# Squares built from the electrons' equations of motion: the π electrons of the cation C=CC=[OH+]

The cation C₃H₅O⁺ (SMILES C=CC=[OH+], with its heavy atoms numbered from the left). Bond lengths in Å: C1–C2 1.35; C2–C3 1.41; C3–O 1.26. We keep 4 electrons in 4 atom-centred combinations of RHF/6-31G orbitals, and freeze the other 26. They are 1 = p(C1), 2 = p(C2), 3 = p(C3), 4 = p(O). Only the Coulomb integrals (pp|qq) are kept, and the mean field of the others is included in h.

H = Σ h_pq E_pq + ½ Σ (pq|rs) (E_pq E_rs − δ_qr E_ps), where E_pq = a†_p↑ a_q↑ + a†_p↓ a_q↓. It is defined by these rounded integrals, in units of 5 millihartree, with h_pq = h_qp and (pq|rs) = (qp|rs) = (rs|pq). Any others are zero.
h11 = −231, h22 = −285, h33 = −311, h44 = −387, h12 = −29, h13 = 2, h23 = −27, h24 = 3, h34 = −30
(11|11) = 124, (11|22) = 66, (11|33) = 41, (11|44) = 29, (22|22) = 126, (22|33) = 64, (22|44) = 42, (33|33) = 130, (33|44) = 72, (44|44) = 163

Proved bounds are rounded outwards, and the gaps between them come from the printed numbers. Means, estimates and other approximate numbers below are rounded one at a time, so a list of them can miss its exact total in the last digit, and one that shows as zero may just be small. The bounds and gains that are used to compare choices come from unrounded coefficients, so a proof with rounded ones can differ from them. Choices that are combined are tuned again together, so their gains do not simply add.

The aim is to bound the lowest energy E of 4 electrons from below, with one pair of squares for each spin orbital. Write a1 = a_1↑, s1↓ = 2 a†_1↓ a_1↓ − 1, z1 = E_11 − 1, T12 = E_12 + E_21 and |A|² = A†A. In these terms,
H = −900 − 33 z1 − 50 z2 − 69 z3 − 162.5 z4 − 29 T12 + 2 T13 − 27 T23 + 3 T24 − 30 T34 + 62 z1² + 63 z2² + 65 z3² + 81.5 z4² + 66 z1 z2 + 41 z1 z3 + 29 z1 z4 + 64 z2 z3 + 42 z2 z4 + 72 z3 z4

## A trial state

For an upper bound use a Gutzwiller state ψ. Start from the determinant with these molecular orbitals, given as unnormalized combinations of orbitals 1 to 4:
two electrons in each of (−2, −1, 6, 20) and (9, 10, 5, 0)
Expand it in occupations of the original orbitals, and multiply each term by g_p for every doubly occupied p, with g = (0.45, 0.85, 0.75, 0.6).
Summing exactly over its determinants gives, after rounding,
⟨z⟩ ≈ (−0.30, 0.08, −0.43, 0.65), with the variances (0.30, 0.36, 0.34, 0.25)
⟨T12⟩ ≈ 1.59, ⟨T13⟩ ≈ 0.59, ⟨T23⟩ ≈ 0.91, ⟨T24⟩ ≈ −0.32, ⟨T34⟩ ≈ 1.37
and E ≤ −1007.30.

## The squares

The commutator [a_p, H] is a sum of hops h_pq a_q, plus a_p times the potential of the other electrons. Take an operator of that form, with adjustable coefficients:
B_p = (φ_p + Δ_p s_p↓) a_p + Σ f_pq a_q, with φ_p = v_p + Σ Λ_pq z_q, and both sums over q ≠ p.
If B_p were exactly [a_p, H − μN], and removing an electron from p and adding one to it each cost a sharp energy w, measured from the chemical potential μ, then w a_p + B_p and w a_p† − B_p† would both annihilate the ground state. Scaling w and B_p together only changes the weight of their squares, so our w needn't be that energy. So let G_p be (|w a_p + B_p|² + |w a_p† − B_p†|²)/4w, plus the same with the spins exchanged. Its terms with six fermion operators cancel, and expanding gives
G_p = w/2 + ½ Σ f_pq (1 − Λ_pq/2w) T_pq + Δ_p (2 z_p² − 1) + (1 + Δ_p/w) φ_p z_p + (Σ f_pq² + Δ_p² + φ_p²)/2w ≥ 0.
We allow an f_pq only where h_pq isn't zero. Then f_pq + f_qp ≈ 2 h_pq would pay for a whole hop, though it is usually best to pay for only part. Each Δ_p takes 2 Δ_p z_p² out of the repulsion, and the constant is least when w² ≈ Σ f_pq² + Δ_p² + v_p². Whatever hopping is left over can still be bounded by filling levels, and whatever repulsion is left over can be dropped, so long as it stays positive.

## Using only each orbital's own repulsion

Begin with every Λ = 0. For charges that add up to zero, the repulsion is at least about 25.495 Σ z², so equal Δ could be at most about 12.7. Tuning all the coefficients numerically, and keeping the best of five attempts after rounding, gives
w1 = 35.6, B1 = (19.7 + 22.3 s1↓) a1 − 25.3 a2 − 6.5 a3
w2 = 15.4, B2 = (0.3 + 6 s2↓) a2 − 10.9 a1 − 8.9 a3 + 1.5 a4
w3 = 40.4, B3 = (13.5 + 16.4 s3↓) a3 − 7.4 a1 − 23.4 a2 − 26.2 a4
w4 = 25.8, B4 = (−24.2 + 14.9 s4↓) a4 + 2.6 a2 − 16.8 a3

Expanded and rounded, without the terms that round to zero, these give
G1 ≈ 17.5 + 32 z1 − 12.7 T12 − 3.3 T13 + 44.6 z1²
G2 ≈ 9.4 + 0.4 z2 − 5.5 T12 − 4.5 T23 + 0.8 T24 + 12 z2²
G3 ≈ 25.3 + 19 z3 − 3.7 T13 − 11.7 T23 − 13.1 T34 + 32.8 z3²
G4 ≈ 19.3 − 38.2 z4 + 1.3 T24 − 8.4 T34 + 29.8 z4²

What the unrounded G leave is
H − Σ G ≈ −971.5 − 65 z1 − 50.4 z2 − 88 z3 − 124.3 z4 − 10.9 T12 + 9 T13 − 10.9 T23 + T24 − 8.5 T34 + 17.4 z1² + 51 z2² + 32.2 z3² + 51.7 z4² + 66 z1 z2 + 41 z1 z3 + 29 z1 z4 + 64 z2 z3 + 42 z2 z4 + 72 z3 z4
Exact elimination shows that its quadratic part W(z), before rounding, is nonnegative for charges that add up to zero, so we can drop the square W(z − m), with the tuned centre m = (0.02, −0.27, −0.32, 0.57), which has the same sum as z. With the unrounded coefficients, that leaves a constant of at least −645.82 and a matrix of terms in the E_pq whose eigenvalues, rounded down, are −103.83, −87.33, −87.19 and −56.79. Filling the lowest gives E ≥ −645.82 − 2·103.83 − 2·87.33 = −1028.14.

The lower bound is at most 20.84 below the upper bound. Evaluating each nonnegative part in ψ shows where that slack lies.

| part | slack |
| --- | --- |
| G1 | 3.14 |
| G2 | 0.85 |
| G3 | 3.61 |
| G4 | 2.54 |
| the dropped square W(z − m) | 7.85 |
| the one-electron part, above its minimum | 2.84 |
| rounding of the total and of the rows above | 0.01 |

## Adding the other orbitals' charges

The Δ are limited by the patterns of charges on which W nearly vanishes, and it is smallest on about (−0.2, −0.2, 1.0, −0.5). These squares make each charge fluctuate, but say nothing about how different charges are correlated, so the bound acts as if they fluctuated together in the cheapest way. A term Λ_pq lets G_p limit the covariance of z_p and z_q, so it should help most where the covariance that the bound assumes is furthest from that in ψ. The table has every pair. The last column is the gain from allowing that pair's two Λ (computed, allowing several squares for each orbital, and not proved).

| pair | covariance that the bound assumes | in ψ | gain |
| --- | --- | --- | --- |
| 1–2 | −0.22 | −0.24 | 2.29 |
| 1–3 | 0.20 | −0.04 | 2.35 |
| 1–4 | −0.14 | −0.02 | 1.59 |
| 2–3 | −0.29 | −0.10 | 1.85 |
| 2–4 | 0.20 | −0.03 | 2.29 |
| 3–4 | −0.20 | −0.20 | 2.38 |

A pair can help with others though not alone, so we start from all those in the table, and leave out each in turn, smallest gain first, if 90% of their combined gain remains. With several squares still allowed, all the pairs in the table would together gain about 4.15, and 1–3 and 3–4 alone give 4.03 of that. Tuning again as before, with just one G for each orbital, gives
w1 = 26.3, B1 = (13.6 + 16.8 s1↓ − 2.4 z3) a1 − 18.6 a2 − 4.2 a3
w2 = 28.6, B2 = (1 + 12.3 s2↓) a2 − 20.2 a1 − 15.8 a3 + 2 a4
w3 = 36.4, B3 = (2 + 19 s3↓ − 5.6 z1 + 16.6 z4) a3 − 6 a1 − 20.2 a2 − 18.1 a4
w4 = 59.4, B4 = (−55.4 + 36.9 s4↓ + 10.6 z3) a4 + 4.2 a2 − 34.7 a3

Expanded and rounded, without the terms that round to zero, these give
G1 ≈ 12.1 + 22.3 z1 − 1.2 z3 − 9.3 T12 − 2.2 T13 + 33.6 z1² + 0.1 z3² − 3.9 z1 z3
G2 ≈ 16.2 + 1.4 z2 − 10.1 T12 − 7.9 T23 + T24 + 24.6 z2²
G3 ≈ 14.8 − 0.3 z1 + 3 z3 + 0.9 z4 − 3.2 T13 − 10.1 T23 − 7 T34 + 0.4 z1² + 38 z3² + 3.8 z4² − 8.5 z1 z3 − 2.6 z1 z4 + 25.3 z3 z4
G4 ≈ 40.4 − 9.9 z3 − 89.8 z4 + 2.1 T24 − 15.8 T34 + 0.9 z3² + 73.8 z4² + 17.2 z3 z4

What the unrounded G leave is
H − Σ G ≈ −983.6 − 55 z1 − 51.4 z2 − 60.9 z3 − 73.6 z4 − 9.6 T12 + 7.4 T13 − 9 T23 − 0.1 T24 − 7.2 T34 + 28 z1² + 38.4 z2² + 25.9 z3² + 3.9 z4² + 66 z1 z2 + 53.5 z1 z3 + 31.6 z1 z4 + 64 z2 z3 + 42 z2 z4 + 29.6 z3 z4
Exact elimination shows that its quadratic part W(z), before rounding, is nonnegative for charges that add up to zero, so we can drop the square W(z − m), with the tuned centre m = (−0.14, −0.01, −0.38, 0.53), which has the same sum as z. With the unrounded coefficients, that leaves a constant of at least −694.47 and a matrix of terms in the E_pq whose eigenvalues, rounded down, are −89.68, −75.05, −75.05 and −49.42. Filling the lowest gives E ≥ −694.47 − 2·89.68 − 2·75.05 = −1023.93.

The lower bound is at most 16.63 below the upper bound. Evaluating each nonnegative part in ψ shows where that slack lies.

| part | slack |
| --- | --- |
| G1 | 2.62 |
| G2 | 1.80 |
| G3 | 3.86 |
| G4 | 5.77 |
| the dropped square W(z − m) | 0.22 |
| the one-electron part, above its minimum | 2.35 |
| rounding of the total and of the rows above | 0.01 |

## Result

So −1023.93 ≤ E ≤ −1007.30 is proved for this Hamiltonian. The window is 16.63 wide (about 83 millihartree). Diagonalizing in floating point gives E ≈ −1007.62, which isn't part of the proof.

# The same method for the out-of-plane π and unpaired electrons of the radical [CH]=NC#N with its H–C1–N2–C3 dihedral at 92°

The radical C₂HN₂ (SMILES [CH]=NC#N, with its heavy atoms numbered from the left), turned about its C1–N2 bond so that the dihedral H–C1–N2–C3 is 92° (from 180°). Bond lengths in Å: C1–N2 1.22; C3–N4 1.16. We keep 5 electrons in 4 atom-centred combinations of ROHF/cc-pVDZ orbitals of the doublet, and freeze the other 22. They are 1 = sp(C1), 2 = p(N2), 3 = p(C3), 4 = p(N4). Only the Coulomb integrals (pp|qq) are kept, and the mean field of the others is included in h.

H = Σ h_pq E_pq + ½ Σ (pq|rs) (E_pq E_rs − δ_qr E_ps), where E_pq = a†_p↑ a_q↑ + a†_p↓ a_q↓. It is defined by these rounded integrals, in units of 5 millihartree, with h_pq = h_qp and (pq|rs) = (qp|rs) = (rs|pq). Any others are zero.
h11 = −316, h22 = −386, h33 = −328, h44 = −292, h12 = −26, h13 = 3, h14 = −2, h23 = −34, h24 = 10, h34 = −41
(11|11) = 120, (11|22) = 68, (11|33) = 40, (11|44) = 29, (22|22) = 138, (22|33) = 70, (22|44) = 42, (33|33) = 130, (33|44) = 77, (44|44) = 146

The aim is to bound the lowest energy E of 5 electrons from below, with one pair of squares for each spin orbital. Write a1 = a_1↑, s1↓ = 2 a†_1↓ a_1↓ − 1, z1 = E_11 − 1, T12 = E_12 + E_21 and |A|² = A†A. In these terms,
H = −996 − 119 z1 − 137 z2 − 76 z3 − 71 z4 − 26 T12 + 3 T13 − 2 T14 − 34 T23 + 10 T24 − 41 T34 + 60 z1² + 69 z2² + 65 z3² + 73 z4² + 68 z1 z2 + 40 z1 z3 + 29 z1 z4 + 70 z2 z3 + 42 z2 z4 + 77 z3 z4

## A trial state

For an upper bound use a Gutzwiller state ψ. Start from the determinant with these molecular orbitals, given as unnormalized combinations of orbitals 1 to 4:
two electrons in each of (17, 20, 5, −1) and (−4, 1, 13, 20)
one up electron in (20, −15, −4, 7)
Expand it in occupations of the original orbitals, and multiply each term by g_p for every doubly occupied p, with g = (0.65, 0.8, 0.95, 0.55).
Summing exactly over its determinants gives, after rounding,
⟨z⟩ ≈ (0.32, 0.55, −0.04, 0.17), with the variances (0.23, 0.30, 0.39, 0.34)
⟨T12⟩ ≈ 0.95, ⟨T13⟩ ≈ −0.14, ⟨T14⟩ ≈ −0.19, ⟨T23⟩ ≈ 0.79, ⟨T24⟩ ≈ −0.46, ⟨T34⟩ ≈ 1.73
and E ≤ −1160.45.

## Using only each orbital's own repulsion

Begin with every Λ = 0. For charges that add up to zero, the repulsion is at least about 23.2 Σ z², so equal Δ could be at most about 11.6. Tuning all the coefficients numerically, and keeping the best of five attempts after rounding, gives
w1 = 17.1, B1 = (−13 + 13.6 s1↓) a1 − 8.6 a2 + 3.3 a3 + 1.6 a4
w2 = 18.2, B2 = (−11.8 + 9.8 s2↓) a2 − 9.2 a1 − 9.6 a3 + 4.2 a4
w3 = 44.8, B3 = (−0.3 + 10 s3↓) a3 + 8.7 a1 − 23.6 a2 − 35.7 a4
w4 = 30.9, B4 = (−7.1 + 16.6 s4↓) a4 + 2.9 a1 + 7.1 a2 − 24.6 a3

Expanded and rounded, without the terms that round to zero, these give
G1 ≈ 7.9 − 23.3 z1 − 4.3 T12 + 1.7 T13 + 0.8 T14 + 27.2 z1²
G2 ≈ 11.1 − 18.2 z2 − 4.6 T12 − 4.8 T23 + 2.1 T24 + 19.6 z2²
G3 ≈ 34.8 − 0.4 z3 + 4.4 T13 − 11.8 T23 − 17.9 T34 + 20 z3²
G4 ≈ 14.9 − 10.9 z4 + 1.5 T14 + 3.6 T24 − 12.3 T34 + 33.2 z4²

What the unrounded G leave is
H − Σ G ≈ −1064.6 − 95.7 z1 − 118.8 z2 − 75.6 z3 − 60.1 z4 − 17.1 T12 − 3 T13 − 4.3 T14 − 17.4 T23 + 4.4 T24 − 10.9 T34 + 32.8 z1² + 49.4 z2² + 45 z3² + 39.8 z4² + 68 z1 z2 + 40 z1 z3 + 29 z1 z4 + 70 z2 z3 + 42 z2 z4 + 77 z3 z4
Exact elimination shows that its quadratic part W(z), before rounding, is nonnegative for charges that add up to zero, so we can drop the square W(z − m), with the tuned centre m = (0.37, 0.51, −0.14, 0.26), which has the same sum as z. With the unrounded coefficients, that leaves a constant of at least −984.19 and a matrix of terms in the E_pq whose eigenvalues, rounded down, are −61.8, −25.86, −25.64 and 0.6. Filling the lowest gives E ≥ −984.19 − 2·61.8 − 2·25.86 − 25.64 = −1185.15.

The lower bound is at most 24.70 below the upper bound.

| part | slack |
| --- | --- |
| G1 | 4.91 |
| G2 | 3.79 |
| G3 | 1.78 |
| G4 | 2.10 |
| the dropped square W(z − m) | 10.05 |
| the one-electron part, above its minimum | 2.06 |
| rounding of the total and of the rows above | 0.01 |

## Adding the other orbitals' charges

The Δ are limited by the patterns of charges on which W nearly vanishes, and it is smallest on about (0.5, −0.7, 1.0, −0.8). The table has every pair. The last column is the gain from allowing that pair's two Λ (computed, allowing several squares for each orbital, and not proved).

| pair | covariance that the bound assumes | in ψ | gain |
| --- | --- | --- | --- |
| 1–2 | −0.13 | −0.19 | 2.49 |
| 1–3 | 0.18 | −0.02 | 3.46 |
| 1–4 | −0.14 | −0.02 | 2.46 |
| 2–3 | −0.27 | −0.08 | 3.08 |
| 2–4 | 0.21 | −0.03 | 3.98 |
| 3–4 | −0.30 | −0.29 | 3.31 |

A pair can help with others though not alone, so we start from all those in the table, and leave out each in turn, smallest gain first, if 90% of their combined gain remains. With several squares still allowed, all the pairs in the table would together gain about 5.92, and 2–4 and 3–4 alone give 5.66 of that. Tuning again as before, with just one G for each orbital, gives
w1 = 25.9, B1 = (−20.5 + 21 s1↓) a1 − 12.7 a2 + 4.5 a3 + 1.4 a4
w2 = 16.3, B2 = (−10.4 + 9 s2↓ − 4.8 z4) a2 − 8 a1 − 8.3 a3 + 4.3 a4
w3 = 60.3, B3 = (−0.1 + 20 s3↓ + 13.4 z4) a3 + 10.4 a1 − 30.5 a2 − 42.7 a4
w4 = 49.6, B4 = (−8.2 + 29.7 s4↓ − 7.5 z2 + 16.1 z3) a4 + 2.6 a1 + 12.2 a2 − 33.1 a3

Expanded and rounded, without the terms that round to zero, these give
G1 ≈ 12.1 − 37.1 z1 − 6.4 T12 + 2.3 T13 + 0.7 T14 + 42 z1²
G2 ≈ 9.6 − 16.1 z2 + 3.1 z4 − 4 T12 − 4.2 T23 + 2.5 T24 + 18 z2² + 0.7 z4² − 7.5 z2 z4
G3 ≈ 37.2 − 0.1 z3 + 5.2 T13 − 15.3 T23 − 19 T34 + 40 z3² + 1.5 z4² + 17.8 z3 z4
G4 ≈ 17.3 + 1.2 z2 − 2.7 z3 − 13.1 z4 + 1.3 T14 + 6.6 T24 − 13.9 T34 + 0.6 z2² + 2.6 z3² + 59.4 z4² − 2.4 z2 z3 − 12 z2 z4 + 25.7 z3 z4

What the unrounded G leave is
H − Σ G ≈ −1072.2 − 81.9 z1 − 122.1 z2 − 73.2 z3 − 60.9 z4 − 15.7 T12 − 4.5 T13 − 4 T14 − 14.6 T23 + T24 − 8.2 T34 + 18 z1² + 50.4 z2² + 22.4 z3² + 11.4 z4² + 68 z1 z2 + 40 z1 z3 + 29 z1 z4 + 72.4 z2 z3 + 61.4 z2 z4 + 33.4 z3 z4
Exact elimination shows that its quadratic part W(z), before rounding, is nonnegative for charges that add up to zero, so we can drop the square W(z − m), with the tuned centre m = (0.41, 0.41, 0.02, 0.16), which has the same sum as z. With the unrounded coefficients, that leaves a constant of at least −986.62 and a matrix of terms in the E_pq whose eigenvalues, rounded down, are −59.7, −24.53, −24.4 and −7.17. Filling the lowest gives E ≥ −986.62 − 2·59.7 − 2·24.53 − 24.4 = −1179.48.

The lower bound is at most 19.03 below the upper bound.

| part | slack |
| --- | --- |
| G1 | 7.63 |
| G2 | 3.63 |
| G3 | 2.44 |
| G4 | 3.73 |
| the dropped square W(z − m) | 0.26 |
| the one-electron part, above its minimum | 1.33 |
| rounding of the total and of the rows above | 0.01 |

## Result

So −1179.48 ≤ E ≤ −1160.45 is proved for this Hamiltonian. The window is 19.03 wide (about 95 millihartree). Diagonalizing in floating point gives E ≈ −1160.90, which isn't part of the proof.

# The same method for the π electrons of the radical [CH2]C1=NC1=C

The radical C₄H₄N (SMILES [CH2]C1=NC1=C, with its heavy atoms numbered from the left). Bond lengths in Å: C1–C2, C4–C5 1.33. We keep 5 electrons in 5 atom-centred combinations of ROHF/6-31G orbitals of the doublet, and freeze the other 30. They are 1 = p(C1), 2 = p(C2), 3 = p(N), 4 = p(C4), 5 = p(C5). Only the Coulomb integrals (pp|qq) are kept, and the mean field of the others is included in h.

H = Σ h_pq E_pq + ½ Σ (pq|rs) (E_pq E_rs − δ_qr E_ps), where E_pq = a†_p↑ a_q↑ + a†_p↓ a_q↓. It is defined by these rounded integrals, in units of 10 millihartree, with h_pq = h_qp and (pq|rs) = (qp|rs) = (rs|pq). Any others are zero.
h11 = −124, h22 = −159, h33 = −157, h44 = −159, h55 = −124, h12 = −15, h13 = 2, h14 = 2, h23 = −13, h24 = −12, h25 = 2, h34 = −13, h35 = 2, h45 = −15
(11|11) = 60, (11|22) = 34, (11|33) = 20, (11|44) = 19, (11|55) = 13, (22|22) = 65, (22|33) = 33, (22|44) = 32, (22|55) = 19, (33|33) = 71, (33|44) = 33, (33|55) = 20, (44|44) = 65, (44|55) = 34, (55|55) = 60

The aim is to bound the lowest energy E of 5 electrons from below, with one pair of squares for each spin orbital. Write a1 = a_1↑, s1↓ = 2 a†_1↓ a_1↓ − 1, z1 = E_11 − 1, T12 = E_12 + E_21 and |A|² = A†A. In these terms,
H = −466 − 8 z1 − 8.5 z2 − 15.5 z3 − 8.5 z4 − 8 z5 − 15 T12 + 2 T13 + 2 T14 − 13 T23 − 12 T24 + 2 T25 − 13 T34 + 2 T35 − 15 T45 + 30 z1² + 32.5 z2² + 35.5 z3² + 32.5 z4² + 30 z5² + 34 z1 z2 + 20 z1 z3 + 19 z1 z4 + 13 z1 z5 + 33 z2 z3 + 32 z2 z4 + 19 z2 z5 + 33 z3 z4 + 20 z3 z5 + 34 z4 z5

## A trial state

For an upper bound use a Gutzwiller state ψ. Start from the determinant with these molecular orbitals, given as unnormalized combinations of orbitals 1 to 5:
two electrons in each of (5, 4, 3, 1, −1) and (−1, 1, 3, 4, 5)
one up electron in (−3, 0, 5, 0, −3)
Expand it in occupations of the original orbitals, and multiply each term by g_p for every doubly occupied p, with g = (0.4, 0.9, 0.5, 0.9, 0.4).
Summing exactly over its determinants gives, after rounding,
⟨z⟩ ≈ (0.02, −0.02, 0.01, −0.02, 0.02), with the variances (0.26, 0.34, 0.21, 0.34, 0.26)
⟨T12⟩ ≈ 1.51, ⟨T13⟩ ≈ −0.11, ⟨T14⟩ ≈ −0.21, ⟨T23⟩ ≈ 0.84, ⟨T24⟩ ≈ 0.47, ⟨T25⟩ ≈ −0.21, ⟨T34⟩ ≈ 0.84, ⟨T35⟩ ≈ −0.11, ⟨T45⟩ ≈ 1.51
and E ≤ −516.99.

## Using only each orbital's own repulsion

Begin with every Λ = 0. For charges that add up to zero, the repulsion is at least about 11.7 Σ z², so equal Δ could be at most about 5.9. Tuning all the coefficients numerically, and keeping the best of five attempts after rounding, gives
w1 = 10.3, B1 = (0.1 + 6.6 s1↓) a1 − 7.6 a2 + 1.6 a3 + 1.6 a4
w2 = 24.2, B2 = (1.4 + 5.4 s2↓) a2 − 17.8 a1 − 12 a3 − 8.8 a4 + 3.7 a5
w3 = 15.5, B3 = (−2.6 + 10.4 s3↓) a3 + 2.4 a1 − 7.7 a2 − 7.7 a4 + 2.4 a5
w4 = 24.2, B4 = (1.4 + 5.4 s4↓) a4 + 3.7 a1 − 8.8 a2 − 12 a3 − 17.8 a5
w5 = 10.3, B5 = (0.1 + 6.6 s5↓) a5 + 1.6 a2 + 1.6 a3 − 7.6 a4

Expanded and rounded, without the terms that round to zero, these give
G1 ≈ 3.7 + 0.2 z1 − 3.8 T12 + 0.8 T13 + 0.8 T14 + 13.2 z1²
G2 ≈ 18.7 + 1.7 z2 − 8.9 T12 − 6 T23 − 4.4 T24 + 1.9 T25 + 10.8 z2²
G3 ≈ 5.3 − 4.3 z3 + 1.2 T13 − 3.9 T23 − 3.9 T34 + 1.2 T35 + 20.8 z3²
G4 ≈ 18.7 + 1.7 z4 + 1.9 T14 − 4.4 T24 − 6 T34 − 8.9 T45 + 10.8 z4²
G5 ≈ 3.7 + 0.2 z5 + 0.8 T25 + 0.8 T35 − 3.8 T45 + 13.2 z5²

What the unrounded G leave is
H − Σ G ≈ −516.2 − 8.2 z1 − 10.2 z2 − 11.2 z3 − 10.2 z4 − 8.2 z5 − 2.3 T12 − 0.7 T14 − 3.2 T23 − 3.2 T24 − 0.7 T25 − 3.2 T34 − 2.3 T45 + 16.8 z1² + 21.7 z2² + 14.7 z3² + 21.7 z4² + 16.8 z5² + 34 z1 z2 + 20 z1 z3 + 19 z1 z4 + 13 z1 z5 + 33 z2 z3 + 32 z2 z4 + 19 z2 z5 + 33 z3 z4 + 20 z3 z5 + 34 z4 z5
Exact elimination shows that its quadratic part W(z), before rounding, is nonnegative for charges that add up to zero, so we can drop the square W(z − m), with the tuned centre m = (0, −0.03, 0.07, −0.03, −0.01), which has the same sum as z. With the unrounded coefficients, that leaves a constant of at least −466.88 and a matrix of terms in the E_pq whose eigenvalues, rounded down, are −17.69, −9.75, −9.6, −6.22 and −6.07. Filling the lowest gives E ≥ −466.88 − 2·17.69 − 2·9.75 − 9.6 = −531.36.

The lower bound is at most 14.37 below the upper bound.

| part | slack |
| --- | --- |
| G1 | 1.12 |
| G2 | 1.49 |
| G3 | 2.90 |
| G4 | 1.49 |
| G5 | 1.12 |
| the dropped square W(z − m) | 4.46 |
| the one-electron part, above its minimum | 1.77 |
| rounding of the total and of the rows above | 0.02 |

## Adding the other orbitals' charges

The Δ are limited by the patterns of charges on which W nearly vanishes, and it is smallest on about (−0.7, 1.0, 0.0, −1.0, 0.7). The table has every pair. The last column is the gain from allowing that pair's two Λ (computed, allowing several squares for each orbital, and not proved).

| pair | covariance that the bound assumes | in ψ | gain |
| --- | --- | --- | --- |
| 1–2 | −0.25 | −0.20 | 0.56 |
| 1–3 | 0.02 | −0.02 | 0.03 |
| 1–4 | 0.23 | −0.02 | 0.67 |
| 1–5 | −0.18 | −0.02 | 0.90 |
| 2–3 | −0.10 | −0.08 | 0.04 |
| 2–4 | −0.26 | −0.04 | 0.34 |
| 2–5 | 0.23 | −0.02 | 0.67 |
| 3–4 | −0.10 | −0.08 | 0.04 |
| 3–5 | 0.02 | −0.02 | 0.03 |
| 4–5 | −0.25 | −0.20 | 0.56 |

A pair can help with others though not alone, so we start from all those in the table, and leave out each in turn, smallest gain first, if 90% of their combined gain remains. With several squares still allowed, all the pairs in the table would together gain about 3.02, and 1–2, 1–5, 2–5 and 4–5 alone give 2.83 of that. Tuning again as before, with just one G for each orbital, gives
w1 = 19.1, B1 = (0.5 + 13.6 s1↓ + 8 z2 + 2.2 z5) a1 − 11.1 a2 + 3 a3 + 2.5 a4
w2 = 27.6, B2 = (2 + 7.5 s2↓ + 1.7 z1 − 3.4 z5) a2 − 19.6 a1 − 13.8 a3 − 9.7 a4 + 3.8 a5
w3 = 13.3, B3 = (−2.5 + 8.9 s3↓) a3 + 2.1 a1 − 6.6 a2 − 6.6 a4 + 2.1 a5
w4 = 27.7, B4 = (2 + 7.5 s4↓ + 1.4 z5) a4 + 3.7 a1 − 9.7 a2 − 13.8 a3 − 19.8 a5
w5 = 18.9, B5 = (0.7 + 13.5 s5↓ + 2.7 z1 + 2.7 z2 + 8.4 z4) a5 + 2.3 a2 + 3 a3 − 10.8 a4

Expanded and rounded, without the terms that round to zero, these give
G1 ≈ 4.4 + 0.9 z1 + 0.2 z2 + 0.1 z5 − 4.4 T12 + 1.5 T13 + 1.3 T14 + 27.2 z1² + 1.7 z2² + 0.1 z5² + 13.7 z1 z2 + 3.8 z1 z5 + 0.9 z2 z5
G2 ≈ 19.8 + 0.1 z1 + 2.5 z2 − 0.2 z5 − 9.5 T12 − 6.9 T23 − 4.9 T24 + 2 T25 + 0.1 z1² + 15 z2² + 0.2 z5² + 2.2 z1 z2 − 0.2 z1 z5 − 4.3 z2 z5
G3 ≈ 4.6 − 4.2 z3 + 1.1 T13 − 3.3 T23 − 3.3 T34 + 1.1 T35 + 17.8 z3²
G4 ≈ 19.9 + 2.5 z4 + 0.1 z5 + 1.9 T14 − 4.9 T24 − 6.9 T34 − 9.6 T45 + 15 z4² + 1.8 z4 z5
G5 ≈ 4.2 + 0.1 z1 + 0.1 z2 + 0.3 z4 + 1.2 z5 + 1.1 T25 + 1.5 T35 − 4.2 T45 + 0.2 z1² + 0.2 z2² + 1.9 z4² + 27 z5² + 0.4 z1 z2 + 1.2 z1 z4 + 4.6 z1 z5 + 1.2 z2 z4 + 4.6 z2 z5 + 14.4 z4 z5

What the unrounded G leave is
H − Σ G ≈ −518.9 − 9.1 z1 − 11.4 z2 − 11.3 z3 − 11.4 z4 − 9.1 z5 − 1.1 T12 − 0.6 T13 − 1.1 T14 − 2.8 T23 − 2.3 T24 − 1.1 T25 − 2.8 T34 − 0.6 T35 − 1.2 T45 + 2.6 z1² + 15.6 z2² + 17.7 z3² + 15.6 z4² + 2.6 z5² + 17.8 z1 z2 + 20 z1 z3 + 17.8 z1 z4 + 4.8 z1 z5 + 33 z2 z3 + 30.8 z2 z4 + 17.8 z2 z5 + 33 z3 z4 + 20 z3 z5 + 17.8 z4 z5
Exact elimination shows that its quadratic part W(z), before rounding, is nonnegative for charges that add up to zero, so we can drop the square W(z − m), with the tuned centre m = (−0.08, −0.08, 0.08, 0.03, 0.05), which has the same sum as z. With the unrounded coefficients, that leaves a constant of at least −469.52 and a matrix of terms in the E_pq whose eigenvalues, rounded down, are −16.68, −8.56, −8.54, −8.47 and −7.17. Filling the lowest gives E ≥ −469.52 − 2·16.68 − 2·8.56 − 8.54 = −528.54.

The lower bound is at most 11.55 below the upper bound.

| part | slack |
| --- | --- |
| G1 | 2.19 |
| G2 | 1.75 |
| G3 | 2.54 |
| G4 | 1.63 |
| G5 | 2.06 |
| the dropped square W(z − m) | 0.29 |
| the one-electron part, above its minimum | 1.09 |

## Result

So −528.54 ≤ E ≤ −516.99 is proved for this Hamiltonian. The window is 11.55 wide (about 116 millihartree). Diagonalizing in floating point gives E ≈ −517.59, which isn't part of the proof.

# The same method for three C–C π bonds of [3]dendralene

[3]dendralene (C₆H₈, SMILES C=CC(=C)C=C, with its heavy atoms numbered from the left). Bond lengths in Å: C1–C2, C5–C6 1.33; C3–C4 1.34. We keep 6 electrons in 6 atom-centred combinations of RHF/6-31G orbitals, and freeze the other 38. They are 1 = p(C1), 2 = p(C2), 3 = p(C3), 4 = p(C4), 5 = p(C5), 6 = p(C6). Only the Coulomb integrals (pp|qq) are kept, and the mean field of the others is included in h. Off-diagonal elements of h that are smaller than 20 millihartree are dropped.

H = Σ h_pq E_pq + ½ Σ (pq|rs) (E_pq E_rs − δ_qr E_ps), where E_pq = a†_p↑ a_q↑ + a†_p↓ a_q↓. It is defined by these rounded integrals, in units of 10 millihartree, with h_pq = h_qp and (pq|rs) = (qp|rs) = (rs|pq). Any others are zero.
h11 = −137, h22 = −158, h33 = −172, h44 = −140, h55 = −158, h66 = −137, h12 = −15, h23 = −11, h34 = −15, h35 = −11, h56 = −15
(11|11) = 60, (11|22) = 33, (11|33) = 20, (11|44) = 14, (11|55) = 17, (11|66) = 17, (22|22) = 63, (22|33) = 31, (22|44) = 21, (22|55) = 20, (22|66) = 17, (33|33) = 65, (33|44) = 33, (33|55) = 31, (33|66) = 20, (44|44) = 60, (44|55) = 21, (44|66) = 14, (55|55) = 63, (55|66) = 33, (66|66) = 60

The aim is to bound the lowest energy E of 6 electrons from below, with one pair of squares for each spin orbital. Write a1 = a_1↑, s1↓ = 2 a†_1↓ a_1↓ − 1, z1 = E_11 − 1, T12 = E_12 + E_21 and |A|² = A†A. In these terms,
H = −560 − 6 z1 − 4.5 z2 − 4.5 z3 − 7 z4 − 4.5 z5 − 6 z6 − 15 T12 − 11 T23 − 15 T34 − 11 T35 − 15 T56 + 30 z1² + 31.5 z2² + 32.5 z3² + 30 z4² + 31.5 z5² + 30 z6² + 33 z1 z2 + 20 z1 z3 + 14 z1 z4 + 17 z1 z5 + 17 z1 z6 + 31 z2 z3 + 21 z2 z4 + 20 z2 z5 + 17 z2 z6 + 33 z3 z4 + 31 z3 z5 + 20 z3 z6 + 21 z4 z5 + 14 z4 z6 + 33 z5 z6

## A trial state

For an upper bound use a Gutzwiller state ψ. Start from the determinant with these molecular orbitals, given as unnormalized combinations of orbitals 1 to 6:
two electrons in each of (10, 7, 1, −1, 0, 0), (0, 0, 1, −1, 7, 10) and (−1, 1, 7, 10, 1, −1)
Expand it in occupations of the original orbitals, and multiply each term by g_p for every doubly occupied p, with g = (0.45, 0.9, 0.9, 0.45, 0.9, 0.45).
Summing exactly over its determinants gives, after rounding,
⟨z⟩ ≈ (0.01, −0.01, −0.01, 0.01, −0.01, 0.01), with the variances (0.29, 0.31, 0.33, 0.29, 0.31, 0.29)
⟨T12⟩ ≈ 1.76, ⟨T23⟩ ≈ 0.46, ⟨T34⟩ ≈ 1.72, ⟨T35⟩ ≈ 0.46, ⟨T56⟩ ≈ 1.76
and E ≤ −621.77.

## Using only each orbital's own repulsion

Begin with every Λ = 0. For charges that add up to zero, the repulsion is at least about 11.8 Σ z², so equal Δ could be at most about 5.9. Tuning all the coefficients numerically, and keeping the best of five attempts after rounding, gives
w1 = 13.8, B1 = (−0.3 + 7.4 s1↓) a1 − 11.7 a2
w2 = 21.6, B2 = (0.7 + 5.8 s2↓) a2 − 18.3 a1 − 9.9 a3
w3 = 26.6, B3 = (0.6 + 4.1 s3↓) a3 − 12.1 a2 − 19.9 a4 − 12.1 a5
w4 = 13.5, B4 = (−0.9 + 9 s4↓) a4 − 10.1 a3
w5 = 21.6, B5 = (0.7 + 5.8 s5↓) a5 − 9.9 a3 − 18.3 a6
w6 = 13.8, B6 = (−0.3 + 7.4 s6↓) a6 − 11.7 a5

Expanded and rounded, without the terms that round to zero, these give
G1 ≈ 6.4 − 0.5 z1 − 5.9 T12 + 14.8 z1²
G2 ≈ 15.8 + 0.9 z2 − 9.2 T12 − 5 T23 + 11.6 z2²
G3 ≈ 22.5 + 0.7 z3 − 6.1 T23 − 10 T34 − 6.1 T35 + 8.2 z3²
G4 ≈ 4.6 − 1.5 z4 − 5.1 T34 + 18 z4²
G5 ≈ 15.8 + 0.9 z5 − 5 T35 − 9.2 T56 + 11.6 z5²
G6 ≈ 6.4 − 0.5 z6 − 5.9 T56 + 14.8 z6²

What the unrounded G leave is
H − Σ G ≈ −631.5 − 5.5 z1 − 5.4 z2 − 5.2 z3 − 5.5 z4 − 5.4 z5 − 5.5 z6 + 15.2 z1² + 19.9 z2² + 24.3 z3² + 12 z4² + 19.9 z5² + 15.2 z6² + 33 z1 z2 + 20 z1 z3 + 14 z1 z4 + 17 z1 z5 + 17 z1 z6 + 31 z2 z3 + 21 z2 z4 + 20 z2 z5 + 17 z2 z6 + 33 z3 z4 + 31 z3 z5 + 20 z3 z6 + 21 z4 z5 + 14 z4 z6 + 33 z5 z6
Exact elimination shows that its quadratic part W(z), before rounding, is nonnegative for charges that add up to zero, so we can drop the square W(z − m), with the tuned centre m = (−0.02, 0.02, −0.07, 0.07, 0.02, −0.02), which has the same sum as z. With the unrounded coefficients, that leaves a constant of at least −596.26 and a matrix of terms in the E_pq whose eigenvalues, rounded down, are −5.91, −5.91, −5.9, −5.9, −5.85 and −5.85. Filling the lowest gives E ≥ −596.26 − 2·5.91 − 2·5.91 − 2·5.9 = −631.7.

The lower bound is at most 9.93 below the upper bound.

| part | slack |
| --- | --- |
| G1 | 0.42 |
| G2 | 0.96 |
| G3 | 2.50 |
| G4 | 1.13 |
| G5 | 0.96 |
| G6 | 0.42 |
| the dropped square W(z − m) | 3.41 |
| the one-electron part, above its minimum | 0.15 |
| rounding of the total and of the rows above | −0.02 |

## Adding the other orbitals' charges

The Δ are limited by the patterns of charges on which W nearly vanishes, and it is smallest on about (1.0, −0.8, 0.0, 0.0, 0.8, −1.0). The table has the ten pairs with the largest (pp|qq) + |h_pq|, and we try no others. The last column is the gain from allowing that pair's two Λ (computed, allowing several squares for each orbital, and not proved).

| pair | covariance that the bound assumes | in ψ | gain |
| --- | --- | --- | --- |
| 1–2 | −0.29 | −0.27 | 0.58 |
| 1–3 | 0.31 | −0.01 | 0.73 |
| 2–3 | −0.39 | −0.03 | 0.73 |
| 2–4 | 0.25 | −0.01 | 0.48 |
| 2–5 | 0.36 | 0.00 | 0.43 |
| 3–4 | −0.27 | −0.26 | 0.81 |
| 3–5 | −0.39 | −0.03 | 0.73 |
| 3–6 | 0.31 | −0.01 | 0.73 |
| 4–5 | 0.25 | −0.01 | 0.48 |
| 5–6 | −0.29 | −0.27 | 0.58 |

A pair can help with others though not alone, so we start from all those in the table, and leave out each in turn, smallest gain first, if 90% of their combined gain remains. With several squares still allowed, all the pairs in the table would together gain about 4.11, and 1–3, 2–5, 3–4, 3–5, 3–6 and 5–6 alone give 3.71 of that. With nothing rounded and no margin left for rounding, the whole table would raise the bound from about −631.29 to −627.18 (computed, not proved). Tuning again as before, with just one G for each orbital, gives
w1 = 13.9, B1 = (−0.3 + 7.2 s1↓ − 0.7 z3) a1 − 11.9 a2
w2 = 21.1, B2 = (0.7 + 6.4 s2↓ − 0.8 z5) a2 − 18.1 a1 − 8.9 a3
w3 = 31, B3 = (0.9 + 7.9 s3↓ − 3.4 z1 + 0.8 z4 + 2 z5 − 1.3 z6) a3 − 13.1 a2 − 22.7 a4 − 13.7 a5
w4 = 14.2, B4 = (−0.9 + 10.2 s4↓ + 4.4 z3) a4 − 8.9 a3
w5 = 20.1, B5 = (0.8 + 3.7 s5↓ + z2 + z3 − 11.8 z6) a5 − 9 a3 − 21.9 a6
w6 = 4.3, B6 = (2.9 s6↓ + 2.8 z5) a6 − 2.5 a5

Expanded and rounded, without the terms that round to zero, these give
G1 ≈ 6.7 − 0.5 z1 − 6 T12 + 14.4 z1² − 1.1 z1 z3
G2 ≈ 14.8 + 0.9 z2 − 9.1 T12 − 4.5 T23 + 12.8 z2² − z2 z5
G3 ≈ 22.7 − 0.1 z1 + 1.1 z3 + 0.1 z5 − 6.6 T23 − 11.2 T34 − 6.6 T35 + 0.2 z1² + 15.8 z3² + 0.1 z5² − 4.3 z1 z3 − 0.1 z1 z4 − 0.2 z1 z5 + 0.1 z1 z6 + z3 z4 + 2.5 z3 z5 − 1.6 z3 z6 + 0.1 z4 z5 − 0.1 z5 z6
G4 ≈ 3.4 − 0.3 z3 − 1.5 z4 − 3.8 T34 + 0.7 z3² + 20.4 z4² + 7.6 z3 z4
G5 ≈ 20.7 + 0.9 z5 − 0.5 z6 − 4.4 T35 − 14.2 T56 + 7.4 z5² + 3.5 z6² + 1.2 z2 z5 − 0.6 z2 z6 + 1.2 z3 z5 − 0.6 z3 z6 − 14 z5 z6
G6 ≈ 1 − 0.8 T56 + 0.9 z5² + 5.8 z6² + 4.7 z5 z6

What the unrounded G leave is
H − Σ G ≈ −629.2 − 5.4 z1 − 5.5 z2 − 5.4 z3 − 5.5 z4 − 5.5 z5 − 5.5 z6 + 15.4 z1² + 18.7 z2² + 16 z3² + 9.6 z4² + 23.1 z5² + 20.7 z6² + 33 z1 z2 + 25.3 z1 z3 + 14.1 z1 z4 + 17.2 z1 z5 + 16.9 z1 z6 + 31 z2 z3 + 21 z2 z4 + 19.9 z2 z5 + 17.6 z2 z6 + 24.4 z3 z4 + 27.3 z3 z5 + 22.2 z3 z6 + 20.9 z4 z5 + 14 z4 z6 + 42.4 z5 z6
Exact elimination shows that its quadratic part W(z), before rounding, is nonnegative for charges that add up to zero, so we can drop the square W(z − m), with the tuned centre m = (−0.01, 0.03, −0.09, 0.07, −0.03, 0.03), which has the same sum as z. With the unrounded coefficients, that leaves a constant of at least −592.65 and a matrix of terms in the E_pq whose eigenvalues, rounded down, are −6.19, −6.17, −6.09, −6.07, −6.05 and −6.02. Filling the lowest gives E ≥ −592.65 − 2·6.19 − 2·6.17 − 2·6.09 = −629.55.

The lower bound is at most 7.78 below the upper bound.

| part | slack |
| --- | --- |
| G1 | 0.40 |
| G2 | 0.70 |
| G3 | 2.39 |
| G4 | 1.13 |
| G5 | 0.72 |
| G6 | 0.15 |
| the dropped square W(z − m) | 1.97 |
| the one-electron part, above its minimum | 0.31 |
| rounding of the total and of the rows above | 0.01 |

## Result

So −629.55 ≤ E ≤ −621.77 is proved for this Hamiltonian. The window is 7.78 wide (about 78 millihartree). Diagonalizing in floating point gives E ≈ −621.98, which isn't part of the proof.